Cutting a C₁₂H₁₀ dianion with one square and one pentagon into fragments: lower bounds in the Hubbard model

The neutral parent is C₁₂H₁₀, with the SMILES C=CC=CC=C1C=C2C=CC2=C1. Its 12 carbons, numbered in that order, have one π orbital each, and the 13 bonds are 1–2–…–12, 6–12 and 8–11. The Hamiltonian is H = −t Σ hᵢⱼ + U Σ nᵢ↑nᵢ↓, where hᵢⱼ = Σσ (c†ᵢσ cⱼσ + h.c.) hops along a bond. Here t = 1 and U = 12, so energies are in units of t.

We bound E₀, the lowest energy of this finite lattice model with 14 π electrons, using interacting pieces of at most six atoms.

Bounds are rounded outwards (lower ones down, upper ones up, after a tiny safety margin that can shift even round values). Gaps and percentages come from the printed numbers.

From above, the best determinant found, which breaks spin symmetry with |n↑ − n↓| up to 0.99, gives 19.318 and a Lanczos vector of spin 0 over 627,264 determinants gives E₀ ≤ 17.723, with a hopping energy of −8.29. For a lower bound, put xᵢ = nᵢ − 1 and qᵢ = xᵢ²/2. Since Σxᵢ = 2, the on-site terms equal 12Σqᵢ + 12, and any multiple μ(Σxᵢ − 2) can be subtracted. If H is cut into pieces, E₀ is at least the sum of their lowest eigenvalues, each taken over all electron numbers N and spins S (Anderson's bound).

Start with the bonds. Each term is shared equally among those of the 13 pieces that contain it. Here μ = 5.4, which leaves a constant of 22.8. Like pieces share a row.

piece | how many | N, S | energy ≥
−h₁₂ + 12q₁ + 6q₂ − 5.4x₁ − 2.7x₂ | 1 | 3, 1/2 | −0.562
−h₂₃ + 6(q₂ + q₃) − 2.7(x₂ + x₃) | 4 | 3, 1/2 | −0.701
−h₅₆ + 6q₅ + 4q₆ − 2.7x₅ − 1.8x₆ | 7 | 3, 1/2 | −0.752
−h₈,₁₁ + 4(q₈ + q₁₁) − 1.8(x₈ + x₁₁) | 1 | 2, 0 | −0.829

So E₀ ≥ 22.8 − 0.562 − 4×0.701 − 7×0.752 − 0.829 = 13.341. The pieces' ground states disagree: ⟨q₈⟩ is 0.073 in {8, 11} but 0.262 in {8, 9} (the symmetry-averaged trial state has 0.123). Moving a little of a term to the piece where it contributes the higher energy raises the sum.

The next table tunes the shares, then adds a free-electron piece that spans the whole graph (its minimum is −Σ|one-electron levels|), and then lets overlapping pieces trade terms Sᵢ·Sⱼ, xᵢxⱼ and longer hops that cancel in the sum. Each entry has its own tuned μ. A piece that lies inside a larger one is dropped. A linking piece is a bond that those rings miss, with its neighbours if that makes at most six.

pieces | how many | atoms in each | equal | tuned | free piece | trades | gap/hopping energy | seconds
bonds | 13 | 2 | 13.699 | 13.798 | 14.031 | 14.031 | 45% | 1.2
stars (an atom and its neighbours) | 11 | 3–4 | 15.662 | 16.474 | 16.474 | 16.592 | 14% | 3.9
connected triples | 17 | 3 | 15.229 | 15.691 | 15.691 | 15.892 | 22% | 3.7
squares and pentagons with linking pieces | 6 | 4–5 | 16.318 | 16.825 | 16.825 | 16.884 | 10% | 6.5
connected sets of four | 22 | 4 | 15.786 | 16.829 | 16.829 | 16.965 | 9.1% | 12
bonds with all their neighbours | 9 | 4–6 | 16.224 | 17.263 | 17.263 | 17.315 | 4.9% | 12

For the bonds with all their neighbours, the three steps remove 69%, 0% and 3% of the equal shares' gap. The connected sets of four end above the squares and pentagons with linking pieces, although the latter have up to five atoms.

Here is a whole certificate on the bonds with all their neighbours, with the shares from the column “tuned” rounded. Here μ = 4.55, which leaves a constant of 21.1. Copies are images under the symmetry (7↔12, 8↔11, 9↔10). A piece's slack is its mean in the symmetry-averaged trial state less its bound.

piece | copies | N, S | energy ≥ | slack
−h₁₂ − 0.88h₂₃ − 0.38h₃₄ + 12q₁ + 11.37q₂ + 7.52q₃ + 2.37q₄ − 4.55x₁ − 4.35x₂ − 2.93x₃ − 0.91x₄ | 1 | 4, 0 | −0.610 | 0.027
−0.12h₂₃ − 0.34(h₃₄ + h₄₅) + 0.63q₂ + 2.75q₃ + 4.06q₄ + 2.53q₅ − 0.2x₂ − x₃ − 1.55x₄ − 1.02x₅ | 1 | 5, 1/2 | −0.249 | 0.038
−0.28h₃₄ − 0.48h₄₅ − 0.14h₅₆ + 1.73q₃ + 4.56q₄ + 4.25q₅ + 0.41q₆ − 0.62x₃ − 1.72x₄ − 1.67x₅ − 0.13x₆ | 1 | 5, 1/2 | −0.288 | 0.058
−0.18h₄₅ − 0.34h₅₆ − 0.27(h₆₇ + h₆,₁₂) + 1.01q₄ + 3.18q₅ + 3.59q₆ + 1.24(q₇ + q₁₂) − 0.37x₄ − 1.2x₅ − 1.34x₆ − 0.36(x₇ + x₁₂) | 1 | 5, 1/2 | −0.331 | 0.078
−0.26h₅₆ − 0.43h₆₇ − 0.3h₆,₁₂ − 0.18h₇₈ + 1.02q₅ + 4q₆ + 3.84q₇ + 0.87q₈ + 1.4q₁₂ − 0.33x₅ − 1.54x₆ − 1.41x₇ − 0.36x₈ − 0.44x₁₂ | 2 | 6, 0 | −0.402 | 0.081
0.02(q₇ + q₈) + 0.01q₉ − 0.01(x₇ + x₈) | 2 | tie, 3 to 5 electrons | −0.001 | 0.002
−0.82(h₇₈ + h₁₁,₁₂) − (h₈₉ + h₈,₁₁ + h₉,₁₀ + h₁₀,₁₁) + 5.5(q₇ + q₁₂) + 11.11(q₈ + q₁₁) + 11.99(q₉ + q₁₀) − 2.33(x₇ + x₁₂) − 4.18(x₈ + x₁₁) − 4.55(x₉ + x₁₀) | 1 | 7, 1/2 | −1.570 | 0.111

So E₀ ≥ 21.1 − 0.610 − 0.249 − 0.288 − 0.331 − 2×0.402 − 2×0.001 − 1.570 = 17.246. The slacks of all copies add up to 0.478, which is this certificate's gap up to rounding, and 34% of that lies in the piece on {5, 6, 7, 8, 12} and its image. The best entry in the table of all the cuts gives 17.315 ≤ E₀ ≤ 17.723.